Casimir bounds for Fe₉Cr₃ as a hexagonal prism

Sites 1, 3, 5 are Cr³⁺ (s = 3/2); sites 2, 4, 6…12 are Fe³⁺ (s = 5/2). H = Σ J Sᵢ·Sⱼ over 18 bonds (model values, cm⁻¹):
J = 50 on 7–8, 7–12, 8–9, 9–10, 10–11, 11–12
J = 20 on 1–2, 1–6, 2–3, 3–4, 4–5, 5–6
J = 12 on 1–7, 3–9, 5–11
J = 10 on 2–8, 4–10, 6–12
Bound E₀, the lowest of its 6.4×10⁸ energies, by splitting H into solvable pieces.

Bounds, including those in the coupled state's steps, are rounded outwards (lower ones down, upper ones up). Gaps, the slack and its shares come from the printed numbers.

If H is a sum of pieces, E₀ is at least the sum of their lowest eigenvalues. S(A) sums the spins on the sites A, so S(A)² = Σ s(s+1) + 2Σ Sᵢ·Sⱼ. Two such spins of sizes a and b, coupled to c (written a ⊗ b → c), have S(A)·S(B) = [c(c+1) − a(a+1) − b(b+1)]/2. Images are under the 6 symmetries generated by (2 6)(3 5)(8 12)(9 11) and (1 3)(4 6)(7 9)(10 12).

Minimizing each bond, E₀ ≥ −6×20×(3/2)×(5/2 + 1) − 3×12×(3/2)×(5/2 + 1) − 3×10×(5/2)×(5/2 + 1) − 6×50×(5/2)×(5/2 + 1) = −3706.5. That would need S₈·S(2,7,9) = −3×8.75 = −26.25, below its minimum −21.25.

A star is a site with some of its neighbours. A linear program shares the couplings among stars:
  12 S₁·S(2,6,7) ≥ −12×(3/2)×(15/2 + 1) = −153; likewise S₃·S(2,4,9) and S₅·S(4,6,11)
  10 S₈·S(2,7,9) ≥ −10×(5/2)×(15/2 + 1) = −212.5; likewise S₁₀·S(4,9,11) and S₁₂·S(6,7,11)
  8 S₁·S(2,6) ≥ −8×(3/2)×(5 + 1) = −72; likewise S₃·S(2,4) and S₅·S(4,6)
  40 S₇·S(8,12) ≥ −40×(5/2)×(5 + 1) = −600; likewise S₉·S(8,10) and S₁₁·S(10,12)
Pairs in several pieces get their full J: 12 + 8 = 20 on 1–2; 40 + 10 = 50 on 7–8 (and pairs equivalent by symmetry). So E₀ ≥ −3×153 − 3×212.5 − 3×72 − 3×600 = −3112.5. Bicliques such as S(1,8)·S(2,7) gain nothing.

Any state's mean energy bounds E₀ from above. A collinear state with 2, 4, 6, 7, 9, 11 down satisfies every bond and gives −6×312.5 − 6×75 − 3×62.5 − 3×45 = −2647.5. In a coupled state Sᵢ acts as gᵢS(A) (projection theorem), with g = 1 at first. Joining A to B adds the energy K times the product S(A)·S(B), where K = Σ J gᵢgⱼ over the bonds between them:
  Align S(1,3) to 3: g = 1/2.
  Align S(2,7,9) to 15/2: g = 1/3.
  Align S(4,6) to 5: g = 1/2.
  Align S(10,12) to 5: g = 1/2.
  S(2,7,9) with S₈, 15/2 ⊗ 5/2 → 5: product (30 − 63.75 − 8.75)/2 = −21.25, K = 10×(1/3) + 2×50×(1/3) = 110/3, energy −4675/6; g scales by (63.75 − 21.25)/30 = 17/12 and −5/12.
  S(4,6) with S₅, 5 ⊗ 3/2 → 7/2: product (15.75 − 30 − 3.75)/2 = −9, K = 2×20×(1/2) = 20, energy −180; g scales by (30 − 9)/15.75 = 4/3 and −1/3.
  S(2,7,8,9) with S(4,5,6), 5 ⊗ 7/2 → 17/2: product (80.75 − 30 − 15.75)/2 = 17.5, K = 0, energy 0; g scales by (30 + 17.5)/80.75 = 10/17 and 7/17.
  S(1,3) with S(2,4…9), 3 ⊗ 17/2 → 11/2: product (35.75 − 12 − 80.75)/2 = −28.5, K = 2×20×(5/18)×(1/2) + 2×20×(14/51)×(1/2) + 2×12×(5/18)×(1/2) = 2200/153, energy −20900/51; g scales by (12 − 28.5)/35.75 = −6/13 and 19/13.
  S(1…9) with S₁₁, 11/2 ⊗ 5/2 → 8: product (72 − 35.75 − 8.75)/2 = 13.75, K = 12×(−133/663) = −532/221, energy −7315/221; g scales by (35.75 + 13.75)/72 = 11/16 and 5/16.
  S(1…9,11) with S(10,12), 8 ⊗ 5 → 3: product (12 − 72 − 30)/2 = −45, K = 2×10×(1463/5304)×(1/2) + 2×50×(1045/3744)×(1/2) + 2×50×(5/16)×(1/2) > 32.3389, energy < −1455.25.
So E₀ ≤ −4675/6 − 180 − 20900/51 − 7315/221 − 1455.25 < −2857.3, with S = 3.

method | certified E₀ | relative gap to −2977.3
18 bonds | ≥ −3706.5 | 24%
+ 48 stars | ≥ −3112.5 | 4.5%
+ 6 bicliques | ≥ −3112.5 | 4.5%
+ mixtures of S(A)², S(B)², S(A)·S(B) on pairs, ≤ 6 connected sites, stars or bicliques (0.2 s) | ≥ −3112.5 | 4.5%
SDP, ⟨O†O⟩ ≥ 0 for O linear in the spins (16 moments, <0.1 s) | ≥ −3781.2 | 27%
SDP, O quadratic (426 moments, 0.4 s) | ≥ −2983.9 | 0.22%
collinear | ≤ −2647.5 | 11%
coupled | ≤ −2857.3 | 4.0%
matrix-product state (80 multiplets kept, S = 3, 5 s) | ≤ −2977.3 | 0

Uncertified ⟨Sᵢ·Sⱼ⟩, averaged over images, in the matrix-product state (coupled state in brackets): −4.33 (−4.12) on 1–2, −3.57 (−3.56) on 1–7, −6.01 (−6.50) on 2–8, −7.16 (−6.80) on 7–8. The last split's slack, −2977.3 + 3112.5 = 135.2, divides among its pieces by how far their means in that state (from unrounded correlations) exceed their minima:
piece | mean | minimum | share with images
40 S₇·S(8,12) | −573 | −600 | 60%
10 S₈·S(2,7,9) | −203.4 | −212.5 | 20%
12 S₁·S(2,6,7) | −146.8 | −153 | 14%
8 S₁·S(2,6) | −69.3 | −72 | 6%